Two-sided Dirac bounds for a quark with scalar confinement

In the continuum in three dimensions (ħ = c = 1, unit mass), the radial Dirac equations are G′ + κG/r = (1 + S + E − V)F and F′ − κF/r = (1 + S − E + V)G, with V = 0 and S = 2 ln(1 + r). Bound the lowest level above −1 for κ = −1, κ = −2 and κ = 1. Errors are relative to E.

Bounds are rounded outwards (lower ones down, upper ones up). Errors come from the printed numbers.

Eliminating F shows that Q = ∫[(G′ + κG/r)²/(1 + S + E − V) + (1 + S − E + V)G²] dr vanishes on an eigenfunction. Its denominator is positive for E > −1, as V ≤ S. Completing the square with any guess y(r) for −F/G gives Q ≥ ∫(1 + y²)(L − E)G² dr, where L = V + ((1 + S)(1 − y²) + y′ − 2κy/r)/(1 + y²). So E ≥ inf L. Since Q falls as E rises, any G with Q < 0 at a trial energy puts a level below it (Talman's minimax). Averages are taken in G². From a simple start, and with coefficients from convex optimization, each step adds the term that does best and can be rounded and proved in interval arithmetic, with near ties going to the shorter formula. A few of the others, picked by rank, are compared with it, using unrounded and uncertified optima. The tables give L at a few radii, the lower bound's error, and the time to round and prove it. Errors are measured from the middle of a validated node count's interval.

Take κ = −1.
1. With y = 0.3, L = V + (0.91(1 + S) + 0.6/r)/1.09 ≥ 2.5, tightest at r ≈ 0.76.
2. Adding r e^(−0.5r) removes 92% of the error. That gain would be 98% as large with r/(4 + r²) and 45% with r/(0.01 + r²). With y = 0.017 + 0.454r e^(−0.5r), y′ + 2y/r = 0.034/r + 0.227(6 − r)e^(−0.5r) and L ≥ 2.675, tightest at r ≈ 0.29 and 1.0.
3. Adding r/(2 + r) removes 60% of the error. That gain would be 85% as large with 1/(5 + r) and 3.8% with r/√(0.04 + r²). With y = 0.034 + 0.2r e^(−0.5r) + 0.435r/(2 + r), y′ + 2y/r = 0.068/r + 0.1(6 − r)e^(−0.5r) + 0.87(3 + r)/(2 + r)² and L ≥ 2.6845, tightest at r ≈ 0.47 and 1.3.
4. Adding r e^(−2r) removes 97% of the error. That gain would be 93% as large with r/√(0.25 + r²) and 48% with r/(0.2 + r). With y = 0.0009 + 0.103r e^(−0.5r) + 0.65786r/(2 + r) + 0.1229r e^(−2r), y′ + 2y/r = 0.0018/r + 0.0515(6 − r)e^(−0.5r) + 1.31572(3 + r)/(2 + r)² + 0.1229(3 − 2r)e^(−2r) and L ≥ 2.69073, tightest at r ≈ 0.22, 0.69 and 1.5.
A node count gives 2.690934 < E < 2.690935.
step | L(0.2) | L(0.51) | L(0.9) | L(1.4) | L(2) | error | time
1 | 3.89 | 2.60 | 2.52 | 2.69 | 2.94 | 7.1% | 8 ms
2 | 2.686 | 2.683 | 2.678 | 2.692 | 2.808 | 0.59% | 50 ms
3 | 2.7550 | 2.6847 | 2.6876 | 2.6849 | 2.7113 | 0.24% | 0.1 s
4 | 2.69077 | 2.69084 | 2.69083 | 2.69078 | 2.69224 | 0.0076% | 0.3 s
G = r e^(−1.5r) has ⟨V + S⟩ ≈ 1.31042 and ⟨1.5²/(3.76 + S − V)⟩ ≈ 0.44879, whose sum is below 1.76, so E ≤ 2.76 (2.6%). G = r e^(−3.42√(r² + 4)) has ⟨V + S⟩ ≈ 1.2740707 and ⟨(3.42r/√(4 + r²))²/(3.69114 + S − V)⟩ ≈ 0.4170665, whose sum is below 1.69114, so E ≤ 2.69114 (0.0076%). The Schrödinger equation gives about 3.160, rest mass included, which these bounds exclude even without the node count.

Take κ = −2.
1. With y = 0.3, L = V + (0.91(1 + S) + 1.2/r)/1.09 ≥ 3.06, tightest at r ≈ 1.2.
2. Adding r/√(4 + r²) removes 96% of the error. That gain would be 99% as large with r/(2 + r). With y = 0.08 + 0.385r/√(4 + r²), y′ + 4y/r = 0.32/r + 1.54(5 + r²)/(4 + r²)^(3/2) and L ≥ 3.1777, tightest at r ≈ 0.86 and 1.8.
3. Adding r e^(−2r) removes 59% of the error. That gain would be 84% as large with 1/(1 + r). The constant drops out. With y = 0.487r/√(4 + r²) + 0.243r e^(−2r), y′ + 4y/r = 1.948(5 + r²)/(4 + r²)^(3/2) + 0.243(5 − 2r)e^(−2r) and L ≥ 3.1805, tightest at r ≈ 0.98 and 1.9.
A node count gives 3.182455 < E < 3.182456.
step | L(0.5) | L(0.88) | L(1.3) | L(1.9) | L(3) | error | time
1 | 3.71 | 3.14 | 3.07 | 3.19 | 3.52 | 3.8% | 10 ms
2 | 3.2224 | 3.1780 | 3.1800 | 3.1780 | 3.2187 | 0.15% | 90 ms
3 | 3.2029 | 3.1809 | 3.1814 | 3.1806 | 3.1989 | 0.061% | 0.1 s
G = r² e^(−1.7r) has ⟨V + S⟩ ≈ 1.74171 and ⟨1.7²/(4.23 + S − V)⟩ ≈ 0.48758, whose sum is below 2.23, so E ≤ 3.23 (1.5%). G = r² e^(−3.15√(r² + 4)) has ⟨V + S⟩ ≈ 1.6730878 and ⟨(3.15r/√(4 + r²))²/(4.18269 + S − V)⟩ ≈ 0.5095947, whose sum is below 2.18269, so E ≤ 3.18269 (0.0074%).

Take κ = 1.
1. With y = −0.716/r + 0.43, y′ − 2y/r = 2.148/r² − 0.86/r and L ≥ 3.189, tightest at r ≈ 0 and 1.3.
2. Adding r/(2 + r) removes 98% of the error. That gain would be 99% as large with 1/(1 + r). With y = −0.706/r + 0.275 + 0.36r/(2 + r), y′ − 2y/r = 2.118/r² − 0.55/r − 0.72(1 + r)/(2 + r)² and L ≥ 3.2492, tightest at r ≈ 0 and 1.0.
3. Adding r/√(0.25 + r²) removes 90% of the error. That gain would be 99% as large with r e^(−5r). With y = −0.703/r + 0.2362 + 0.3536r/(2 + r) + 0.04121r/√(0.25 + r²), y′ − 2y/r = 2.109/r² − 0.4724/r − 0.7072(1 + r)/(2 + r)² − 0.08242(1 + 8r²)/(1 + 4r²)^(3/2) and L ≥ 3.25042, tightest at r ≈ 0.96 and 1.8.
A node count gives 3.2505621 < E < 3.2505622.
step | L(0.3) | L(0.82) | L(1.3) | L(1.9) | L(3) | error | time
1 | 3.456 | 3.270 | 3.190 | 3.254 | 3.460 | 1.9% | 80 ms
2 | 3.2685 | 3.2501 | 3.2496 | 3.2498 | 3.2503 | 0.042% | 0.2 s
3 | 3.25066 | 3.25048 | 3.25050 | 3.25044 | 3.25384 | 0.0044% | 0.3 s
G = r² e^(−1.7r) has ⟨V + S⟩ ≈ 1.74171 and ⟨(3/r − 1.7)²/(4.304 + S − V)⟩ ≈ 0.56146, whose sum is below 2.304, so E ≤ 3.304 (1.6%). G = r² e^(−3.9√(r² + 9)) has ⟨V + S⟩ ≈ 1.72156724 and ⟨(3/r − 3.9r/√(9 + r²))²/(4.2506 + S − V)⟩ ≈ 0.52903004, whose sum is below 2.2506, so E ≤ 3.2506 (0.0012%).

Without the node counts, the best bounds above put E(−2) − E(−1) between 0.4893 and 0.4920, and E(1) − E(−2) between 0.0677 and 0.0701, which fixes the sign of this spin–orbit splitting.